Certified bond orders and spin densities of an eight-site piece of the square lattice in the attractive Hubbard model

The sites, with one orbital each, lie on a square grid:

 1   2   3   4
         5   6   7
             8

The eight nearest-neighbour bonds are 1–2–3–4, 5–6–7, 3–5, 4–6 and 6–8. The Hamiltonian is H = −t Σ hᵢⱼ + U Σ nᵢ↑nᵢ↓, where hᵢⱼ = Σσ (c†ᵢσ cⱼσ + h.c.) hops along a bond. Here t = 1 and U = −4, so energies are in units of t.

Consider the lowest state of this finite lattice model with seven electrons and total spin S = Sᶻ = 1/2, or the equal mixture if there are several. We bound its expectation values of 12 local operators X, such as h₁₂, Sᶻ₃, n₄↑n₄↓ and S₁·S₂. A bond's order is ⟨hᵢⱼ⟩/2.

Bounds are rounded outwards (lower ones down, upper ones up, after a tiny safety margin that can shift even round values). Ratios and percentages come from the printed numbers.

The one-electron levels are ±2.376, ±1.414, ±0.595 and 0 (twice), so seven free electrons leave an open shell, with one in the two orbitals at 0. A Lanczos vector of spin 1/2 over 3920 determinants shows that the lowest doublet has ⟨H⟩ ≤ −17.0735, against −16.3256 for the best determinant found, a correlation energy of 0.7479. So that doublet's ⟨X⟩ lies between the least and greatest values over all moments that obey its ceiling on ⟨H⟩, make ⟨A†B⟩ a positive semidefinite matrix, and have ⟨A†Z⟩ = 0 for Z = Σnᵢ − 7 and the total Sᶻ − 1/2 and S⁺. They are also invariant under the four permutations of the sites that preserve H. A and B run over 1, cᵢσ, nᵢ, nᵢ↑nᵢ↓, cᵢ↑cᵢ↓ and the spins Sᵢ and the families below, together with adjoints, spin-rotated images and i ↔ j.

level | added | moments | ⟨H⟩ ≥ | room under the ceiling | room/correlation energy | seconds for all X
1 | nᵢ↓cᵢ↑ on the 8 sites | 331 | −18.1333 | 1.0598 | 142% | 1.8
2 | c†ⱼ↓cᵢ↑cᵢ↓ on the 8 bonds | 602 | −17.8514 | 0.7779 | 104% | 4.8
3 | nᵢcⱼ↑ on the 8 bonds; c†ᵢσ cⱼσ′ and cᵢσ cⱼσ′ on the 8 bonds; c†ₖ↓cᵢ↑cᵢ↓ on the 10 pairs i, k two bonds apart | 1837 | −17.4640 | 0.3905 | 52% | 68
4 | stationarity conditions, ⟨[H, A†B]⟩ = 0, true of any eigenstate, for A and B of the form cᵢ↑ or nᵢ↓cᵢ↑ | 1903 | −17.4504 | 0.3769 | 50% | 93

Each end of each interval on ⟨X⟩ has its own verified certificate.

X | level 1 | level 2 | level 3 | level 4 | symmetry-averaged trial state
h₁₂ | [−0.26, 1.98] | [−0.05, 1.95] | [0.358, 1.820] | [0.477, 1.422] | 1.209
h₂₃ | [−0.48, 1.75] | [−0.22, 1.69] | [0.105, 1.528] | [0.242, 1.332] | 0.964
h₃₄ | [0.05, 1.39] | [0.23, 1.33] | [0.422, 1.216] | [0.491, 1.126] | 0.786
h₄₆ | [−0.13, 1.30] | [0.04, 1.24] | [0.236, 1.105] | [0.323, 0.995] | 0.722
h₆₇ | [0.03, 1.41] | [0.13, 1.38] | [0.403, 1.279] | [0.492, 1.153] | 0.868
h₁₂ − h₄₆ | [−1.12, 1.74] | [−0.90, 1.55] | [−0.455, 1.309] | [−0.286, 1.012] | 0.487
Sᶻ₃ | [−0.17, 0.39] | [−0.14, 0.36] | [−0.071, 0.275] | [−0.002, 0.201] | 0.119
Sᶻ₇ | [−0.09, 0.27] | [−0.07, 0.25] | [−0.035, 0.200] | [−0.011, 0.174] | 0.035
n₂↑n₂↓ | [−0.01, 0.99] | [−0.01, 0.96] | [0.017, 0.845] | [0.054, 0.738] | 0.364
n₄↑n₄↓ | [−0.01, 0.90] | [−0.01, 0.85] | [0.010, 0.743] | [0.020, 0.700] | 0.289
S₁·S₂ | [−0.39, 0.39] | [−0.36, 0.36] | [−0.247, 0.054] | [−0.149, 0.023] | −0.073
S₄·S₆ | [−0.30, 0.29] | [−0.27, 0.27] | [−0.139, 0.063] | [−0.118, 0.049] | −0.034

No level proves that ⟨h₁₂⟩ > ⟨h₄₆⟩, as in the trial state. Subtracting level 4's intervals of h₁₂ and h₄₆ would give [−0.518, 1.099], 1.25 times as wide as bounding the difference itself. Stationarity narrows the intervals by 7% for n₄↑n₄↓ up to 43% for S₁·S₂.

A worse trial state raises the ceiling. At level 3 the interval for h₄₆ then grows like this:

ceiling raised by | room | interval | width/√room
0 | 0.3905 | [0.236, 1.105] | 1.4
0.4 | 0.7905 | [0.012, 1.230] | 1.4
1 | 1.3905 | [−0.259, 1.335] | 1.4
6 | 6.3905 | [−1.305, 1.415] | 1.1

From the first row to the third, the width goes as the room to the power 0.48, near the ½ expected if the least energy at fixed ⟨X⟩ is quadratic in ⟨X⟩.